Random springs in a harmonic square lattice with diagonals: the zero-point energy

Atoms of mass 1 on the infinite square lattice with diagonals (both diagonals of every square are bonds) have one displacement x each. A site has 4 side bonds and 4 diagonal bonds. A bond costs ½K(x_i − x_j)², with K = 1 (side) and 2 (diagonal). Independently, with probability 1/2, each diagonal bond has its stiffness multiplied by 3.
Bound the quantum ground-state energy per atom, e, with ħ = 1.

Bounds and ranges, including those in percent, are rounded outwards (lower ends down, upper ends up). Gaps and other percentages come from the printed bounds.

Let ξ = 1 or 3 be the factor on a diagonal bond's stiffness, so that ξ_k = ⟨ξᵏ⟩ = 2, 5, 14, 41. With D the force-constant matrix in mass-weighted coordinates, e = ½ tr √D per atom. This is 1.68892 to 1.68896 if every ξ = 1, and 2.56530 to 2.56535 if every ξ = 3. It is jointly concave in the ξ's and, as a trace norm, jointly convex in their square roots. By Jensen's inequality, the uniform crystal with ξ = 2 gives e ≤ 2.1736, and that with ξ = 1.866 ≤ ⟨√ξ⟩² gives e ≥ 2.1152. Raising one ξ lowers D^(−1/2), and with it the slope of e in any other, so e is also concave in the probability. Two pure domains thus give e ≥ 1/2 × 1.68892 + 1/2 × 2.56530 ≥ 2.1271.

At most μ₀ = 1 mode per atom can have ω > 0. The moments μ_k = tr Dᵏ per atom are sums over closed walks on the springs. Staying on one has the weight K(1/m_i + 1/m_j), and stepping to another at the same atom ±K/m. Using one diagonal bond j times brings a factor ξ_j:
μ₁ = 4 + 8ξ₁ = 20
μ₂ = 20 + 64ξ₁ + 32ξ₂ + 48ξ₁² = 500
μ₃ = 112 + 432ξ₁ + 384ξ₂ + 576ξ₁² + 128ξ₃ + 576ξ₁ξ₂ + 192ξ₁³ = 14288
μ₄ = 676 + 2816ξ₁ + 3328ξ₂ + 4928ξ₁² + 2048ξ₃ + 9216ξ₁ξ₂ + 3072ξ₁³ + 512ξ₄ + 3072ξ₁ξ₃ + 1728ξ₂² + 4992ξ₁²ξ₂ + 512ξ₁⁴ = 446308

Now 2e sums ω over the modes, and μ_k sums ω²ᵏ. By Hölder's inequality, e ≤ ½√(μ₀μ₁) ≤ 2.2361 and e ≥ ½√(μ₁³/μ₂) ≥ 2.0000. Polynomials that are nonnegative for ω ≥ 0 and have no odd power beyond ω, summed over the modes, do better:
(ω − 4)²(ω − 5)²(ω² + 18ω + 101) = ω⁶ − 102ω⁴ + 6141ω² − 29160ω + 40400 ≥ 0, so 58320e ≤ 40400μ₀ + 6141μ₁ − 102μ₂ + μ₃, or e ≤ 2.1693.
ω(ω − 4)²(ω − 6)²(31ω³ + 620ω² + 4444ω + 12000) = 31ω⁸ − 3368ω⁶ + 137968ω⁴ − 3200256ω² + 6912000ω ≥ 0, so 13824000e ≥ 3200256μ₁ − 137968μ₂ + 3368μ₃ − 31μ₄, or e ≥ 2.1200.

Such polynomials with n double roots need the moments up to μ_2n, and the best roots are Gauss nodes. The moments are exact, from an expansion in the fluctuations of ξ with the listed number of terms.
n | μ_2n/μ_(2n−1) | terms | e ≥ | e ≤ | gap/upper bound | seconds from n − 1 to n
2 | 31.2 | 155 | 2.120 | 2.166 | 2.1% | 0.004
3 | 34.7 | 1347 | 2.1409 | 2.1573 | 0.76% | 0.01
4 | 36.8 | 11392 | 2.1467 | 2.1547 | 0.37% | 0.06
5 | 38.2 | 93688 | 2.1492 | 2.1537 | 0.21% | 0.6
6 | 39.1 | 756888 | 2.15057 | 2.15324 | 0.12% | 7
In all, 2.15057 ≤ e ≤ 2.15324.

The random mixture lies 1.1% to 1.3% above two pure domains. At other probabilities, with n = 5:
probability | μ₁ | μ₂ | e ≥ | e ≤ | excess over domains
0.1 | 13.6 | 223.52 | 1.7828 | 1.7869 | 0.3% to 0.6%
0.25 | 16 | 320 | 1.9240 | 1.9285 | 0.8% to 1.1%
0.75 | 24 | 704 | 2.3619 | 2.3661 | 0.6% to 0.9%
0.9 | 26.4 | 837.92 | 2.4837 | 2.4876 | 0.2% to 0.5%